The best shape of cluster for the Hubbard model on the square lattice at n = 4/5

Spin-½ electrons move on an infinite two-dimensional lattice. The bond vectors, in the lattice basis, are (1,0), (0,1). Each site has four bonds.

  H = −Σ_bonds t T_ij + Σ_sites U d_i,

with T_ij = Σ_σ (c†_iσ c_jσ + h.c.), n_i = n_i↑ + n_i↓ and d_i = n_i↑ n_i↓. Here t = 1 and U = 1. There are n = 4/5 electrons per site, and e is the ground-state energy per site.

Which of these clusters of four sites gives the highest lower bound on e? Sites are named by position, so 10 is the site at (1,0).
  (a) 01 02 10 11
  (b) 00 01 02 11
  (c) 00 01 10 11

Bounds are rounded outwards (lower ones down, upper ones up), and a tiny safety margin can shift even round values. Gaps come from the printed numbers.

Averaging a ground state over the lattice's symmetries keeps its energy and gives equivalent terms equal means. So if a cluster operator h has the same total coefficient, for each type of term, as one cell of H − μ Σ n_i, then e − 0.8μ = ⟨h⟩, which is at least the lowest level λ of h over all sectors of particle number and Sᶻ. Each bound has its own best μ, and a cluster's means refer to a mixture of the lowest states of h with the right density. A cell has two bonds, so with the sites numbered as listed, equal weights are:
cluster | bonds | shape | weight of a bond | of a site
(a) | 12 14 34 | path | 2/3 | 1/4
(b) | 12 23 24 | star | 2/3 | 1/4
(c) | 12 13 24 34 | 4-ring | 1/2 | 1/4

Upper bounds come from trial states. Uncorrelated sites, filled at random so as to minimize just the on-site terms, have energy 0. A Hartree–Fock state with no appreciable local spins and about equal densities on all sites gives e ≤ −1.4229. Separate strips holding 7/8 of the bonds, in matrix-product states of bond dimension 50, give e ≤ −1.2391. A gap is the distance from a lower bound to −1.4229, relative to the energy 1.4229 gained over the uncorrelated sites.

Each bound is at its best μ. N lists the particle numbers in one optimal mixture, with uncertified probabilities.
cluster | equal weights | optimized weights | gap | N | seconds
(a) | −2.5080 | −2.4379 | 71% | 2 (0.074), 3 (0.652), 4 (0.274) | 0.1
(b) | −2.1824 | −2.1149 | 49% | 2 (0.210), 3 (0.413), 4 (0.348), 5 (0.024), others (0.005) | <0.1
(c) | −1.8716 | −1.8716 | 32% | 2 (0.40), 4 (0.60) | <0.1

Cluster (c) is best either way. Here a cluster with more bonds always gives the better optimized bound. Reweighting helps (a) most, by 0.0701.

The weights of (a), at μ = −1.13, round to
  h = −1.1(T_12 + T_34)/2 − 0.9 T_14 + 1.02(d_1 + d_4)/2 − 0.02(d_2 + d_3)/2 + 0.71(n_1 + n_4)/2 + 0.42(n_2 + n_3)/2.
With 0, 1, 2, … electrons the lowest levels are about 0.00, −0.83, −1.533, −1.534, −1.535, −0.99, −0.43, 1.32, 3.26. The proved minimum gives e ≥ −1.5346 − 1.13 × 0.8 = −2.4386. A separate certificate, not shown, has less rounded coefficients, and its own minimum over all particle numbers gives −2.4379.

The weights of (b), at μ = −0.09, round to
  h = −2(T_12 + T_23 + T_24)/3 + d_2 + 0.09 n_2.
The levels are about 0.00, −1.11, −2.043, −2.043, −2.043, −2.043, −2.043, −0.64, 1.18. The proved minimum gives e ≥ −2.0429 − 0.09 × 0.8 = −2.1149.

For (c) the weights, at μ = 0.235, round to
  h = −2(T_12 + T_13 + T_24 + T_34)/4 + (d_1 + d_2 + d_3 + d_4)/4 − 0.235(n_1 + n_2 + n_3 + n_4)/4.
The levels are about 0.00, −1.06, −2.060, −2.058, −2.059, −1.93, −1.79, −0.66, 0.53. The proved minimum gives e ≥ −2.0597 + 0.235 × 0.8 = −1.8717. A separate certificate with less rounded coefficients gives −1.8716.

The gap 0.4487 of (c) splits among the terms of H by the difference of their uncertified means:
term | coefficient per site | mean in the bound | in the best trial state | part of the gap
T_ij | −2 | 0.99572 | 0.79149 | 0.4085
d_i | 1 | 0.11989 | 0.16000 | 0.0401
These approximate parts add up to 0.4486.

Two shapes can share H, each adding its own λ. Pairing (c) with (a) or (b) gains nothing at this precision.

Result: −1.8716 ≤ e ≤ −1.4229, a gap of 32%. The lower bound comes from the separate certificate for cluster (c).

With U set to zero, the optimized bounds become (a) −2.5889, (b) −2.2628 and (c) −2.0001, so the lead is unchanged.